Weighted Anderson clusters for a spin-(½, ½, 3/2, 1) Heisenberg strip with four sites, one square and two pendant spins per cell

Each cell n ∈ ℤ has spins aₙ, bₙ, cₙ and dₙ of lengths ½, ½, 3/2 and 1 (ħ = 1), and

H = Σₙ [0.5 (aₙ·bₙ + aₙ·aₙ₊₁) + bₙ·cₙ + bₙ·dₙ + bₙ·bₙ₊₁].

Bound the ground-state energy per cell, e, by sharing each coupling among its copies in a finite cluster, equally and then optimally.

Gaps and percentage ranges come from the printed, rounded bounds, and the ranges are rounded outwards (lower ends down, upper ends up).

If the translates of K add up to H, then e is at least K's lowest level. All bounds are verified and rounded outwards. On the consecutive sites a₁, b₁, c₁, d₁, a₂, b₂ (written a₁…b₂), equal shares give

K = (1/4) (a₁·b₁ + a₂·b₂) + (1/2) a₁·a₂ + b₁·c₁ + b₁·d₁ + b₁·b₂.

The sectors of K begin at −1.493 for total spin ½ (10 multiplets), −1.986 for 3/2 (14), −2.4181 for 5/2 (11), −1.865 for 7/2 (5) and 1.75 for 9/2 (1). So e ≥ −2.419.

The lowest multiplet has ⟨a₁·b₁⟩ = −0.13 and ⟨a₂·b₂⟩ = −0.22. To first order, moving part of a positive coupling to a copy with a higher mean raises the level. Optimizing and rounding gives

K = 0.5 a₁·b₁ + 0.5 a₁·a₂ + b₁·c₁ + b₁·d₁ + b₁·b₂.

The sectors of K begin at −1.410 for total spin ½, −1.908 for 3/2, −2.4072 for 5/2, −1.983 for 7/2 and 1.75 for 9/2. The lowest is a root of 8λ³ + 22λ² − 15λ − 52. So e ≥ −2.408.

Matrix-product states of bond dimension χ give e ≤ −2.148 (χ = 2), −2.207 (χ = 4), −2.218 (χ = 8), −2.222 (χ = 16) and −2.224 (χ = 32 to 48). For 8 of the 11 clusters tried, picked by their results, the table has the lower bound with equal shares, that level's total spin, and the bound with optimized shares. A gap is the distance to −2.224 as a fraction of |e| ≈ 2.224.

cluster | spins | states | equal shares | total spin | gap | optimized | gap | time
a₁…b₂ | 6 | 192 | −2.419 | 5/2 | 8.8% | −2.408 | 8.3% | 0.03 s
d₁…b₃ | 7 | 576 | −2.419 | degenerate | 8.8% | −2.408 | 8.3% | 0.03 s
a₁…d₂ | 8 | 2304 | −2.408 | 0 | 8.3% | −2.408 | 8.3% | 0.03 s
b₁…a₃ | 8 | 2304 | −2.416 | 0 | 8.6% | −2.408 | 8.3% | 0.1 s
c₁…b₃ | 8 | 2304 | −2.419 | degenerate | 8.8% | −2.408 | 8.3% | 0.05 s
d₁…c₃ | 8 | 2304 | −2.511 | degenerate | 13% | −2.408 | 8.3% | 0.1 s
a₁…a₃ | 9 | 4608 | −2.320 | ½ | 4.3% | −2.316 | 4.1% | 0.1 s
a₁…b₃ | 10 | 9216 | −2.332 | 0 | 4.9% | −2.281 | 2.6% | 0.5 s

So −2.281 ≤ e ≤ −2.224. The lower bound comes from the row a₁…b₃, by a separate certificate that is not printed.

On a₁…b₃, the rounded shares below, listed from left to right, prove e ≥ −2.282. This cluster's −2.281 in the table above uses the shares before rounding. At the optimum, some state of the lowest level gives all copies of a term one mean. The means are uncertified.

term | copies' means at equal shares | new shares | common mean at the optimum | trial state
aₙ·bₙ | −0.19, −0.17, −0.44 | −0.03, 0.57, −0.04 | −0.211 | −0.212
aₙ·aₙ₊₁ | −0.53, −0.42 | 0.25, 0.25 | −0.469 | −0.408
bₙ·cₙ | −1.03, −0.99 | 0.02, 0.98 | −1.013 | −1.013
bₙ·dₙ | −0.69, −0.66 | 0.02, 0.98 | −0.676 | −0.675
bₙ·bₙ₊₁ | −0.25, −0.30 | 0.51, 0.49 | −0.252 | −0.227

The classical energy is −1.75, so fluctuations deepen it by 27.0 to 30.4%. Linear spin-wave theory gives −2.1960, above [−2.281, −2.224].

With coupling J on bₙ·cₙ, bₙ·dₙ and bₙ·bₙ₊₁, the cluster a₁…b₂ has these rounded best shares. The upper bounds use χ ≤ 16.

J | equal-share bound | shares of aₙ·bₙ | e ≥ | e ≤
0.25 | −0.934 | 0.4, 0.1 | −0.928 | −0.806
0.5 | −1.426 | 0.4, 0.1 | −1.416 | −1.271
1.5 | −3.415 | 0.5, 0 | −3.404 | −3.181
2 | −4.413 | 13/24, −1/24 | −4.402 | −4.142